Bound states of a network with eight attractive vertices and two leads

The wires are AB, AD, BC, BI, CF, DE, DF, DG, EJ, FK, GH, GI, HJ, HK, IL, KM of length 1. Half-infinite leads start at A and C. A continuous ψ has the energy ∫ψ′² + Σαψ(vertex)², with α = −1 at A, C, E, G, I, J, K and L; α = 0 at B, D, F, H and M. Count the levels λ = −κ² below the continuum, and bound them.

Bounds on λ and κ are rounded outwards (lower ones down, upper ones up), and for the supersolution κ coth κℓ is rounded down and κ/sinh κℓ up. Percentages and factors come from the printed bounds, and are rounded up.

For given vertex values, named after the vertices, the least energy is approached with ψ linear on the wires and nearly constant on the leads:

A² + 3B² + C² + 4D² + E² + 3F² + 2G² + 3H² + 2I² + J² + 2K² + M² − 2AB − 2AD − 2BC − 2BI − 2CF − 2DE − 2DF − 2DG − 2EJ − 2FK − 2GH − 2GI − 2HJ − 2HK − 2IL − 2KM
= (M − K)² + (A − B − D)² + (C − B − F)² + (E − D − J)² + (K − F − H)² + (B − D − F − I)² + 2(G − D/2 − H/2 − I/2)² + (1/2)(D − 4F − H − 3I − 2J)² − 8(F + 3H/8 + 7I/8 + J/2)² + (17/8)(H + 5I/17 − 4J/17)² − (2/17)(J − 11I/2)² + (11/2)(I − 2L/11)² − (2/11)L².

With three negative squares, there are exactly three negative levels.

Cutting every wire at its midpoint lowers all levels, and forcing ψ = 0 at a vertex's neighbours raises the lowest. Either way, each attractive vertex is left at the centre of a star, whose κ solves one equation.

vertex | cut star | pinned star
A, C | κ[1 + 2 tanh(κ/2)] = 1, κ ≤ 0.624 | unbound: Σ1/ℓ = 2 ≥ 1
E, J | κ[2 tanh(κ/2)] = 1, κ ≤ 1.044 | unbound: Σ1/ℓ = 2 ≥ 1
G, I, K | κ[3 tanh(κ/2)] = 1, κ ≤ 0.84 | unbound: Σ1/ℓ = 3 ≥ 1
L | κ[tanh(κ/2)] = 1, κ ≤ 1.544 | unbound: Σ1/ℓ = 1 ≥ 1

So λ₁ ≥ −2.39. No pinned star binds, though the network does.

For given vertex values, the least energy plus κ²∫ψ² is a quadratic form. Its matrix Q has the diagonal α + κ×(leads) + Σκ coth κℓ and the off-diagonals −κ/sinh κℓ. At κ = 1, (κ coth κℓ, κ/sinh κℓ) is (1.313, 0.851) for ℓ = 1. Rounded down and applied to (3, 6, 3, 3, 5, 2, 8, 4, 20, 5, 3, 55, 2), Q gives

A: 2.626×3 − 0.851×(6 + 3) = 0.219
B: 3.939×6 − 0.851×(3 + 3 + 20) = 1.508
C: 2.626×3 − 0.851×(6 + 2) = 1.07
D: 5.252×3 − 0.851×(3 + 5 + 2 + 8) = 0.438
E: 1.626×5 − 0.851×(3 + 5) = 1.322
F: 3.939×2 − 0.851×(3 + 3 + 3) = 0.219
G: 2.939×8 − 0.851×(3 + 4 + 20) = 0.535
H: 3.939×4 − 0.851×(8 + 5 + 3) = 2.14
I: 2.939×20 − 0.851×(6 + 8 + 55) = 0.061
J: 1.626×5 − 0.851×(5 + 4) = 0.471
K: 2.939×3 − 0.851×(2 + 4 + 2) = 2.009
L: 0.313×55 − 0.851×20 = 0.195
M: 1.313×2 − 0.851×3 = 0.073

Such a positive vector with no negative row (a supersolution) makes Q positive semidefinite, so λ₁ ≥ −1. In general Q has one negative pivot for each level below −κ². Take the pivots from A to M.

At κ = 0.989 they are 2.60, 3.64, 2.40, 4.92, 1.47, 3.44, 2.75, 3.65, 2.40, 0.893, 2.44, 0.00087, 0.723, and at 0.988 the negative one is L's −0.00025, so −0.9782 ≤ λ₁ ≤ −0.9761.
At κ = 0.673 they are 1.97, 3.00, 1.68, 4.07, 1.08, 2.63, 2.16, 3.04, 1.56, 0.073, −0.981, 0.618, 0.027, and at 0.672 the negative ones are K's −1.1 and M's −0.014, so −0.4530 ≤ λ₂ ≤ −0.4515.
At κ = 0.0444 they are 1.05, 2.05, 0.557, 2.21, 0.549, −1.58, 2.63, 2.62, 3.47, −0.258, 1.66, 0.177, 0.00033, and at 0.0443 the negative ones are F's −1.6, J's −0.26 and M's −0.00096, so −0.0019714 ≤ λ₃ ≤ −0.0019624.

Against those upper bounds, κ² of the deepest cut stars overstates the binding energies by at most a factor of 2.5, a factor of 2.5 and a factor of 556, and the supersolution, with κ set just above the numerical ground state's, overstates the first by at most 2.5%.

With R the inverse of the zero-energy form's matrix, changing one α by −1/Rᵥᵥ makes that form singular, and a level passes through zero.

vertex | α | Rᵥᵥ | the count becomes
A | −1 | −5 | 2 for α ≥ −4/5
B | 0 | −4 | 2 for α ≥ 1/4
C | −1 | −14 | 2 for α ≥ −13/14 ≈ −0.929
D | 0 | 0 | 3 for every α
E | −1 | −11/2 | 2 for α ≥ −9/11 ≈ −0.818
F | 0 | −3 | 2 for α ≥ 1/3
G | −1 | 1/2 | 4 for α < −3
H | 0 | 0 | 3 for every α
I | −1 | 0 | 3 for every α
J | −1 | −17/2 | 2 for α ≥ −15/17 ≈ −0.882
K | −1 | 0 | 3 for every α
L | −1 | −11/2 | 2 for α ≥ −9/11 ≈ −0.818
M | 0 | 1 | 4 for α < −1